Completing the square for H₄³⁺ as a piece of the face-centred cubic lattice

Nuclei 1–4, each of charge 1, are fixed at (0,1,1), (1,0,1), (1,1,0) and (1,1,2), in units of 4/√2. An electron in ℝ³, at distances r₁, …, r₄ from them, has H = −½Δ − 1/r₁ − 1/r₂ − 1/r₃ − 1/r₄ in atomic units. We bound its ground energy E from below by an inequality that holds point by point.

Bounds are rounded outwards (lower ones down, upper ones up). Gaps, and the percentages of them closed, come from the printed numbers.

For any real vector field F, ‖∇ψ + Fψ‖² ≥ 0 shows that E is at least the infimum of W = V + ½div F − ½|F|², V being H's potential. With unit vectors uᵢ pointing away from the nuclei, div uᵢ = 2/rᵢ. So F = u₁ + u₂ + u₃ + u₄ cancels V exactly, but reaches |F| = 4 far away and proves only E ≥ −8.

The point group C₂v makes the sites within {1,2} and {3,4} equivalent. The distances are
site | to 1 | to 2 | to 3 | to 4
1 | 0 | 4 | 4 | 4
3 | 4 | 4 | 0 | 5.66

Keep those cusps but let F = Σ fᵢuᵢ weaken with tᵢ = rᵢ/(rᵢ + 3). Then V + ½div F = Σ [(fᵢ − Zᵢ)/rᵢ + ½uᵢ·∇fᵢ], Zᵢ being the charges. Tuning the coefficients, and then searching among round ones nearby, gives
f₁ = 1 − 1.7t₁ − 2.4t₁² + 1.2t₁t₂ + 1.2t₁(t₃+t₄),
f₃ = 1 − 1.5t₃ − 1.7t₃² + t₃(t₁+t₂) + 0.3t₃t₄,
and the others by symmetry. Far away every t is 1, so Σ fᵢ = 2×0.5 + 2×0.1 = 1.2 and W = −0.72. At some nearer points, in floating point, with W from the two rounded columns before it:
point | all tᵢ | all fᵢ | V + ½div F | ½F² | W
centroid | 0.43 0.43 0.50 0.50 | 0.57 0.57 0.33 0.33 | −1.314 | 0.042 | −1.356
midway 1–2 | 0.40 0.40 0.54 0.54 | 0.64 0.64 0.22 0.22 | −1.260 | 0.033 | −1.293
midway 1–3 | 0.40 0.54 0.40 0.60 | 0.67 0.30 0.57 0.13 | −1.163 | 0.082 | −1.245
midway 3–4 | 0.49 0.49 0.49 0.49 | 0.46 0.46 0.41 0.41 | −1.192 | 0.209 | −1.401
3 beyond 1, seen from the centroid | 0.50 0.69 0.68 0.68 | 0.78 0.21 0.14 0.14 | −0.493 | 0.772 | −1.265
At a nucleus W stays finite, but can depend on the direction of approach: −1.28 ± 0.19 at 1 and −1.39 ± 0.04 at 3. The lowest value that a search finds is −1.468, at nucleus 1. Points prove nothing between them, so interval arithmetic covers space, up to symmetry, with about 30000 boxes, and proves W ≥ −1.47 in all of them and beyond. Hence E ≥ −1.47.

W is concave in the coefficients, so tuning them is a convex problem. The proved floors below come from unrounded coefficients, tuned with a penalty on their size and a margin far away to spare boxes; the last column is the optimum without those, on sample points and uncertified. If ten million boxes give no proof, the penalty is raised, and the table counts only the last try. Gaps are measured from the top of −1.3607 ≤ E ≤ −1.3564, which 15 Sturmian shells give in 3.3 s.
terms in fᵢ | coefficients | E ≥ | gap/(−E) | boxes | time | optimum
tᵢ | 2 | −2.36 | 74% | 2000 | 0.4 s | −2.32
up to tᵢ² | 4 | −2.34 | 73% | 2000 | 0.3 s | −2.31
up to tᵢ⁴ | 8 | −1.56 | 15% | 20000 | 0.3 s | −1.54
up to tᵢ², tᵢtⱼ | 8 | −1.459 | 7.6% | 40000 | 0.6 s | −1.457
up to tᵢ³, tᵢtⱼ | 10 | −1.446 | 6.6% | 50000 | 0.8 s | −1.443
up to tᵢ⁴, tᵢtⱼ, tᵢ²tⱼ, tᵢtⱼ² | 20 | −1.401 | 3.3% | 200000 | 1.4 s | −1.399

From the optimum −2.31, two more powers of tᵢ close 81% of the gap, and the products tᵢtⱼ instead close 89%. Leaving out one product and its symmetric partners lowers the optimum −1.457 to −1.755 for t₁t₃ (4 apart) and −1.518 for t₁t₂ (4 apart), but widens the fourth row's optimal gap by under a fifth for t₃t₄ (5.66 apart).